Projected repulsion in Ar¹⁴⁺ at spin 1 or more

In atomic units and in the continuum, four electrons around a fixed charge 18 have H = Σ (pᵢ²/2 − 18/rᵢ) + Σ 1/rᵢⱼ, with six pairs. Bound the lowest energy E with 3 spins up and 1 down.

Final and intermediate bounds are rounded outwards (lower ones down, upper ones up). Gaps come from the printed bounds.

1. Bare shells. Without repulsion, E ≥ −162·(2 + 2/4) = −405, and the next bare level is 45/2 higher.

2. One projection. By convexity and Σ rᵢⱼ² ≤ 4Σ rᵢ², the repulsion V is at least 6^(3/2)/√(4Σ rᵢ²). For nuclear charge Z, Z²⟨r²⟩ is 3, 42 and 30 in 1s, 2s and 2p, so the bare ground states have Z²⟨Σ rᵢ²⟩ ≤ 2·3 + 42 + 30 = 78. By Cauchy–Schwarz, V is at least their projector times a credit of 1/max⟨1/V⟩ (Bazley), which lifts them and leaves the next level in place. The credit is at least 18·6^(3/2)/√(4·78) ≥ 14.97, so E ≥ −405 + min(14.97, 45/2) = −390.03.

3. Projections pair by pair. By Cauchy–Schwarz, 1/r₁₂ is at least the inverse of r₁₂'s matrix on the pair states with n ≤ 2, and zero on the rest. In each block of spin, angular momentum and parity, the elements of Zr₁₂ between the configurations named are at most, in magnitude,
¹S (1s², 1s2s, 2s², 2p²): [2.19, 0.64, 0.05, 0.24; 0.64, 6.18, 0.28, 0.84; 0.05, 0.28, 8.47, 1.89; 0.24, 0.84, 1.89, 6.84]
¹Pᵒ (1s2p, 2s2p): [5.11, 0.12; 0.12, 6.73]
¹Dᵉ (2p²): [7.07]
³S (1s2s): [6.27]
³Pᵉ (2p²): [7.22]
³Pᵒ (1s2p, 2s2p): [5.39, 0.57; 0.57, 8.91]
Each matrix is below the diagonal of its row sums, whose largest values are 3.12 for 1s², 7.94 for 1s2s, 5.96 for 1s2p, 10.69 for 2s², 9.48 for 2s2p and 9.81 for 2p². Inverting, each such pair repels by at least Z over that number.

4. Occupation numbers. The pairs repel by at least 5.769 (1s²), 2.267 (1s2s), 3.020 (1s2p), 1.683 (2s²), 1.898 (2s2p) and 1.834 (2p²). Any electron outside n ≤ 2 has at least −18 and is given no repulsion. So H is at least a function of the 1s, 2s and 2p occupations, and E is at least its minimum over those that the spins allow. The four lowest of the 26 choices are
1s² 2s¹ 2p¹: −2·162 − 2·(81/2) + 5.769 + 2·2.267 + 2·3.020 + 1.898 ≥ −386.76
1s² 2p²: −2·162 − 2·(81/2) + 5.769 + 4·3.020 + 1.834 ≥ −385.32
1s² 2s¹ with 1 at n ≥ 3: −2·162 − 81/2 − 18 + 5.769 + 2·2.267 ≥ −372.20
1s² 2p¹ with 1 at n ≥ 3: −2·162 − 81/2 − 18 + 5.769 + 2·3.020 ≥ −370.70
So E ≥ −386.76.

5. A determinant's repulsion. Fill 1s 2s 2p₁ with spin up and 1s with spin down, all hydrogenic with charge ζ. In Slater integrals, ⟨V⟩ is
F⁰(1s,1s) + 2F⁰(1s,2p) + 2F⁰(1s,2s) + F⁰(2p,2s) − G⁰(1s,2s) − (1/3)G¹(1s,2p) − (1/3)G¹(2p,2s),
or ζ times 5/8 + 2·(59/243) + 2·(17/81) + 83/512 − 16/729 − (1/3)(112/2187) − (1/3)(45/512) ≤ 1.62415.

6. The upper bound. ⟨H⟩ ≤ (5/4)ζ² − 43.37585ζ, and ζ ≈ 17.35 gives E ≤ −43.37585²/5 ≤ −376.29.

Result: −386.76 ≤ E ≤ −376.29. Relative to the trial energy's rise above step 1, 28.71, the gaps are 47.9% (one projection) and 36.5% (pair projections).

Second case. Projected repulsion in Cr²⁰⁺ at spin 1 or more. Four electrons around a fixed charge 24 have H = Σ (pᵢ²/2 − 24/rᵢ) + Σ 1/rᵢⱼ, with six pairs.

1. Bare shells. Without repulsion, E ≥ −288·(2 + 2/4) = −720, and the next bare level is 40 higher.

2. One projection. The credit is at least 24·6^(3/2)/√(4·78) ≥ 19.96, so E ≥ −720 + min(19.96, 40) = −700.04.

3. Projections pair by pair. As in the last case.

4. Occupation numbers. The pairs repel by at least 7.692 (1s²), 3.022 (1s2s), 4.026 (1s2p), 2.245 (2s²), 2.531 (2s2p) and 2.446 (2p²). Any electron outside n ≤ 2 has at least −32 and is given no repulsion. The four lowest of the 26 choices are
1s² 2s¹ 2p¹: −2·288 − 2·72 + 7.692 + 2·3.022 + 2·4.026 + 2.531 ≥ −695.69
1s² 2p²: −2·288 − 2·72 + 7.692 + 4·4.026 + 2.446 ≥ −693.76
1s² 2s¹ with 1 at n ≥ 3: −2·288 − 72 − 32 + 7.692 + 2·3.022 ≥ −666.27
1s² 2p¹ with 1 at n ≥ 3: −2·288 − 72 − 32 + 7.692 + 2·4.026 ≥ −664.26
So E ≥ −695.69.

5. A determinant's repulsion. As in the last case.

6. The upper bound. ⟨H⟩ ≤ (5/4)ζ² − 58.37585ζ, and ζ ≈ 23.35 gives E ≤ −58.37585²/5 ≤ −681.54.

Result: −695.69 ≤ E ≤ −681.54. Relative to the trial energy's rise above step 1, 38.46, the gaps are 48.1% (one projection) and 36.8% (pair projections).

Third case. Projected repulsion in Ga²⁷⁺ at spin 1 or more. Four electrons around a fixed charge 31 have H = Σ (pᵢ²/2 − 31/rᵢ) + Σ 1/rᵢⱼ, with six pairs.

1. Bare shells. Without repulsion, E ≥ −(961/2)·(2 + 2/4) = −1201.25, and the next bare level is 4805/72 higher.

2. One projection. The credit is at least 31·6^(3/2)/√(4·78) ≥ 25.79, so E ≥ −4805/4 + min(25.79, 4805/72) = −1175.46.

3. Projections pair by pair. As in the last case.

4. Occupation numbers. The pairs repel by at least 9.935 (1s²), 3.904 (1s2s), 5.201 (1s2p), 2.899 (2s²), 3.270 (2s2p) and 3.160 (2p²). Any electron outside n ≤ 2 has at least −961/18 and is given no repulsion. The four lowest of the 26 choices are
1s² 2s¹ 2p¹: −2·(961/2) − 2·(961/8) + 9.935 + 2·3.904 + 2·5.201 + 3.270 ≥ −1169.84
1s² 2p²: −2·(961/2) − 2·(961/8) + 9.935 + 4·5.201 + 3.160 ≥ −1167.36
1s² 2s¹ with 1 at n ≥ 3: −2·(961/2) − 961/8 − 961/18 + 9.935 + 2·3.904 ≥ −1116.78
1s² 2p¹ with 1 at n ≥ 3: −2·(961/2) − 961/8 − 961/18 + 9.935 + 2·5.201 ≥ −1114.18
So E ≥ −1169.84.

5. A determinant's repulsion. As in the last case.

6. The upper bound. ⟨H⟩ ≤ (5/4)ζ² − 75.87585ζ, and ζ ≈ 30.35 gives E ≤ −75.87585²/5 ≤ −1151.42.

Result: −1169.84 ≤ E ≤ −1151.42. Relative to the trial energy's rise above step 1, 49.83, the gaps are 48.2% (one projection) and 37.0% (pair projections).